Local energies of the spin-½ Ising–Heisenberg triangular tube

Each cell n ∈ ℤ has spins aₙ, bₙ and cₙ of length ½ (ħ = 1), and

H = Σₙ [−aᶻₙaᶻₙ₊₁ − bᶻₙbᶻₙ₊₁ − cᶻₙcᶻₙ₊₁ + 2 (aₙ·bₙ + bₙ·cₙ + aₙ·cₙ)].

Bound the ground-state energy per cell, e, by Barta's inequality with Jastrow functions.

Bounds are rounded outwards (lower ones down, upper ones up). Gaps come from the printed bounds.

No pattern of turns by π about z, repeating every one or two cells, makes all off-diagonal elements negative. So replace each by minus its size, which gives an energy e′ ≤ e. The gaps below include e − e′. The ground state is then nonnegative, so for any ψ > 0, e′ is an average of the local energy Hψ/ψ per cell over configurations, and at least its minimum. A pattern lists the sites in the order a₁, b₁, c₁, a₂, … and repeats.

For ψ = 1 the local energy is 0.75 on ↑↑↑, −3.25 on ↑↑↓, −0.75 on ↑↑↑↑↑↓, −0.25 on ↑↑↑↑↓↓, −2.25 on ↑↑↓↑↓↑ and −2.75 on ↑↑↓↑↓↓, and a search of all patterns finds nothing lower than −3.25.

For ψ = Πₙ u^(2 (aᶻₙbᶻₙ + bᶻₙcᶻₙ)) v^(2 aᶻₙcᶻₙ) w^(2 (bᶻₙaᶻₙ₊₁ + cᶻₙbᶻₙ₊₁)) t^(2 cᶻₙaᶻₙ₊₁), lowering aᶻₙ and raising bᶻₙ multiplies ψ by u^(2cᶻₙ) v^(−2cᶻₙ) w^(−2bᶻₙ₋₁ + 2cᶻₙ₋₁ + 2aᶻₙ₊₁) t^(−2cᶻₙ₋₁); lowering bᶻₙ and raising cᶻₙ, by u^(−2aᶻₙ) v^(2aᶻₙ) w^(−2cᶻₙ₋₁ − 2aᶻₙ₊₁ + 2bᶻₙ₊₁) t^(2aᶻₙ₊₁); lowering aᶻₙ and raising cᶻₙ, by w^(−2bᶻₙ₋₁ + 2bᶻₙ₊₁) t^(−2cᶻₙ₋₁ + 2aᶻₙ₊₁) (with the values before the move).

pattern | local energy | at u = 20/21, v = 23/21, w = 13/14, t = 17/20
↑↑↑ | 0.75 | 0.7500
↑↑↓ | −1.25 − u⁻¹vwt − t² | −2.8802
↑↓↑ | −1.25 − 2uv⁻¹w³t⁻¹ | −2.8882
↑↑↑↑↑↓ | −0.25 − 0.5u⁻¹vw⁻¹t | −0.7763
↑↑↓↓↑↑ | −0.25 − u⁻¹vwt⁻¹ − t⁻² | −2.8904

Each piece of the local energy depends on at most seven consecutive spins, so a configuration is a path through overlapping words, and the lowest is a cycle. The table shows a few, including the lowest from a search of them all, the pattern ↑↑↓↓↑↑, so e ≥ −2.8904.

A matrix-product state of bond dimension 32 gives e ≤ −1.865. Each row below optimizes one factor for every product of z components of its type and of even degree. Distances count places in the order above. The factors printed above were simplified, so a row of the same type can do better. A gap is the distance to −1.865 as a fraction of |e| ≈ 1.865.

products | factors | e ≥ | gap | some lowest patterns | time
pairs, distance ≤ 1 | 3 | −3.082 | 65% | ↑↑↓, ↑↓↑, ↓↑↑ | 0.01 s
pairs, distance ≤ 2 | 6 | −2.885 | 55% | ↑↑↓, ↑↓↑, ↓↑↑ | 0.01 s
pairs, distance ≤ 3 | 9 | −2.665 | 43% | ↑↑↓, ↑↓↑, ↑↓↓ | 0.02 s
pairs, distance ≤ 4 | 12 | −2.658 | 43% | ↑↑↓, ↑↓↑, ↑↓↓ | 0.07 s
pairs, distance ≤ 5 | 15 | −2.645 | 42% | ↑↑↓, ↑↓↑, ↑↓↓ | 0.4 s
degree ≤ 4, distance ≤ 3 | 12 | −2.665 | 43% | ↑↑↓, ↑↓↑, ↑↓↓ | 0.03 s
degree ≤ 4, distance ≤ 4 | 24 | −2.653 | 42% | ↑↑↓, ↑↓↑, ↑↓↓ | 0.2 s

So local energies and that state give −2.645 ≤ e ≤ −1.865. The lower bound comes from the optimized factors of the row “pairs, distance ≤ 5”, by a separate certificate that is not printed. For comparison, locally translation-invariant density matrices on nine spins give e ≥ −1.891 (0.7 s), a gap of 0.026, which is 30 times narrower than the 0.780 of local energies. Altogether, with those density matrices, −1.891 ≤ e ≤ −1.865.